The ground-state spin of Mn₈ as a butterfly with four outer sites

Sites 1, 2, 3, 4 are Mn³⁺ (s = 2); sites 5, 6, 7, 8 are Mn²⁺ (s = 5/2). H = Σ J Sᵢ·Sⱼ over 13 bonds (model values, cm⁻¹):
J = 20 on 1–3, 1–4, 2–3, 2–4
J = −8 on 1–2
J = 6 on 1–5, 1–6, 2–7, 2–8
J = 2 on 3–5, 3–7, 4–6, 4–8
Without diagonalizing, which total spin from 0 to 18 has the least energy E(S)? M is the total Sᶻ.

Bounds are rounded outwards (lower ones down, upper ones up). Differences and the percentage come from the printed bounds.

Lieb–Mattis fails on the loop 1–3–5–1, with its 3 antiferromagnetic bonds. A best collinear state turns 3…8 down and frustrates 3–5, 3–7, 4–6, 4–8, for an energy −512 + 2×40 = −432 and |M| = 10.

S(A) sums the spins on the sites A, and a ⊗ b → c gives the sizes of two spins and of their sum. In a coupled state Sᵢ acts as gᵢS(A) (projection theorem), with g = 1 at first. Joining A to B adds the energy K times the product S(A)·S(B), where K = Σ J gᵢgⱼ over the bonds between them:
  Align S(3,4,5,6) to 9: g = 2/9 for s = 2 and 5/18 for s = 5/2, inner bonds 2×2×5 = 20.
  Align S(7,8) to 5: g = 1/2.
  S₁ with S(3,4,5,6), 2 ⊗ 9 → 7: product (56 − 6 − 90)/2 = −20, K = 2×20×(2/9) + 2×6×(5/18) = 110/9, energy −2200/9; g scales by (6 − 20)/56 = −1/4 and 5/4.
  S(1,3,4,5,6) with S(7,8), 7 ⊗ 5 → 12: product (156 − 56 − 30)/2 = 35, K = 2×2×(5/18)×(1/2) = 5/9, energy 175/9; g scales by (56 + 35)/156 = 7/12 and 5/12.
  S(1,3…8) with S₂, 12 ⊗ 2 → 10: product (110 − 156 − 6)/2 = −26, K = −8×(−7/48) + 2×20×(35/216) + 2×6×(5/24) = 274/27, energy −7124/27.
So min E ≤ 20 − 2200/9 + 175/9 − 7124/27 = −12659/27, with S = 10. A matrix-product state certifies E(10) ≤ −490.77. Any sector with a lower bound above that is out.

Split H − 54M into solvable pieces, whose minima add up to a lower bound. M′ is a piece's own M:
  −8 S₁·S₂ is least at 2 ⊗ 2 → 4: 8×(−4) = −32
  2 S₁·S(3,5,6) − 12M′ is least at 2 ⊗ 7 → 5: 2×(−16) − 12×5 = −92; likewise S₁·S(4,5,6), S₂·S(3,7,8) and S₂·S(4,7,8)
  S(1,3,5)² − 7M′ is least at spin 5/2: 8.75 − 7×(5/2) = −8.75; likewise S(1,4,6)², S(2,3,7)² and S(2,4,8)²
  16 S(1,2)·S(3,4) − 16M′ is least at 4 ⊗ 4 → 0: 16×(−20) − 16×0 = −320
Bonds in several pieces get their full J: 16 + 2×2 = 20 on 1–3; 3×2 = 6 on 1–5 (and bonds equivalent by symmetry). The pieces' fields total 16 + 2×12 + 2×7 = 54 on 1, 2, 3, 4; 2×12 + 7 = 31 on 5, 6, 7, 8. The field missing on single spins costs at most 4×23×(5/2) = 230. Subtract the squares' s(s+1) terms, 83. The sum is −32 − 4×92 − 4×8.75 − 320 − 230 − 83 = −1068, so at M = S, E(S) ≥ −1068 + 54S. That reaches −490.77 at S ≈ 10.69, and excludes S ≥ 11.

A moment bound minimizes ⟨H⟩ requiring only ⟨O†O⟩ ≥ 0 for spin polynomials O of a given degree (at degree 3, scalars and vectors on connected sites), and that S² acts as S(S+1) in the moments used. Optimality adds two facts about a sector's lowest state: ⟨[H, Sᵢ·Sⱼ×Sₖ]⟩ = 0, and ⟨[O, [H, O]]⟩ ≥ 0 for O = Σ c Sᵢ·Sⱼ. Certified bounds on E(S) (costs are for S = 10), with a dash where one wasn't run:
S | multiplets | degree 1 (10 moments, <0.1 s) ≥ | degree 2 (128, 0.1 s) ≥ | + optimality (128, 0.2 s) ≥ | + degree 3 (645, 1 s) ≥ | trial ≤
0 | 1650 | −548.84 | −446.99 | – | – | –
1 | 4735 | −561.88 | −450.23 | – | – | –
2 | 7221 | −571.10 | −454.32 | – | – | –
3 | 8844 | −579.87 | −458.83 | – | – | –
4 | 9500 | −588.34 | −463.53 | – | – | –
5 | 9250 | −596.56 | −468.30 | – | – | –
6 | 8290 | −604.56 | −473.07 | – | – | –
7 | 6890 | −612.34 | −477.81 | – | – | –
8 | 5326 | −619.92 | −482.50 | – | – | –
9 | 3829 | −627.31 | −487.10 | −487.01 | −485.98 | −485.92
10 | 2555 | −634.52 | −491.57 | −491.43 | −490.80 | −490.77
11 | 1576 | −641.56 | −429.87 | −429.60 | −427.90 | −427.81
The spins not listed are already excluded.

Degree 1 removes none; degree 2 removes S = 0 to 9. E(10) is enclosed to 0.03 cm⁻¹ (0.0061% of 490.77). So the ground state has S = 10, as the collinear state suggests. The lowest level of another spin lies between −485.98 + 490.77 = 4.79 and −485.92 + 490.8 = 4.88 cm⁻¹ higher.

Uncertified mean ⟨Sᶻᵢ⟩ at M = S = 10 in the last relaxation (trial state in brackets): −1.61 (−1.61) on {1,2}, 1.66 (1.66) on {3,4}, 2.48 (2.48) on {5,6,7,8}. Over all sites they add up to M, apart from rounding.